Intensity-dependent Rabi model with a Kerr term: can a converged truncation be trusted?

A doublet (σz = ±1, σ₊ = σ₋† = |↑⟩⟨↓|) couples to an untruncated oscillator a. In units of a's quantum,
H = a†a + 10σz + 0.0001a†²a² + 0.55(a√(a†a) + √(a†a)a†)(σ₊ + σ₋).
Among the states that H connects to |0,↓⟩ (no quanta), the lowest level seems to settle when a few are kept. Is that plateau the sector's ground energy?

Bounds are rounded outwards (lower ones down, upper ones up). Gaps and percentages come from the printed numbers.

a√(a†a)σ₊ annihilates |0,↓⟩, and √(a†a)a†σ₊ and √(a†a)a†σ₋ alternately generate |0,↓⟩, |1,↑⟩, |2,↓⟩, |3,↑⟩, |4,↓⟩, …. In this chain d(n) = ⟨n|H|n⟩ and β(n) = ⟨n−1|H|n⟩², counting sites from 0.
|2j,↓⟩: d(2j) = 2j − 10 + 0.0001(2j)(2j−1) = 0.0004j² + 1.9998j − 10, β(2j) = 0.3025(2j)².
|2j+1,↑⟩: d(2j+1) = (2j+1) + 10 + 0.0001(2j+1)(2j) = 0.0004j² + 2.0002j + 11, β(2j+1) = 0.3025(2j+1)².
Thus d = −10, 11, −7.9998, 13.0006, −5.9988, 15.002, −3.997, 17.0042, … and β = 0, 0.3025, 1.21, 2.7225, 4.84, 7.5625, 10.89, 14.8225, ….

Cut after sites 1, 2, 3, 4, 6 and 8, the chain gives the upper bounds −10.01439489, −10.01481802, −10.01484523, −10.01484683, −10.01484698 and −10.01484698.

Further along, a flat wave of alternating sign has about this energy:
n | (d(n) + d(n+1))/2 | β(n+1) | β(n+2) | mean d minus both √β
4 | 4.5016 | 7.5625 | 10.89 | −1.55
20 | 20.54 | 133.4025 | 146.41 | −3.11
100 | 101.5 | 3085.8025 | 3147.21 | −10.2
400 | 416.5 | 48642.3025 | 48885.21 | −25.2
2000 | 2400.5 | 1211210.3025 | 1212421.21 | 199

For any weight q > 0, a link can lower the energy by at most qψ(n)² + (β/q)ψ(n−1)², by a completed square. So H ≥ diag R, with R(n) = d(n) − q(n) − β(n+1)/q(n+1) and q(0) = 0. The weights q(2j) = 0.55(2j) and q(2j+1) = 0.55(2j+1) give
R(2j) = 0.0004j² + 1.9998j − 10 − 0.55(2j) − 0.55(2j+1) = 0.0004j² − 0.2002j − 10.55,
R(2j+1) = 0.0004j² + 2.0002j + 11 − 0.55(2j+1) − 0.55(2j+2) = 0.0004j² − 0.1998j + 9.35.
So the lowest energy is E ≥ R(500) = −35.6.

Now keep up to 817 sites exact. Positive Schur pivots on those sites prove each lower bound. With S = d(0) − E ≈ 15.5:
last site kept | lower (pivots) | upper (chain cut there) | gap/S | time
102 | −35.6 (tail) | −10.0 | 1.7 | 10 ms
197 | −35.6 (tail) | −14.9 | 1.3 | 20 ms
329 | −35.6 (tail) | −21.3 | 0.92 | 40 ms
479 | −35.6 (tail) | −25.0 | 0.68 | 50 ms
642 | −33.55 (tail) | −25.52 | 0.52 | 60 ms
816 | −25.5255127309 | −25.5255127308 | 6.5e-12 | 90 ms
(tail): set by the least R further out.

So the plateau is misleading: E lies at least 15.51 below −10.01484698. The last trial state peaks on site 498, |498,↓⟩, with ⟨a†a⟩ ≈ 499 and ⟨σz⟩ ≈ −0.018, where the chain cut after site 8 has ⟨a†a⟩ ≈ 0.00123 and ⟨σz⟩ ≈ −0.999 (uncertified). The first bound is short by 65% of S.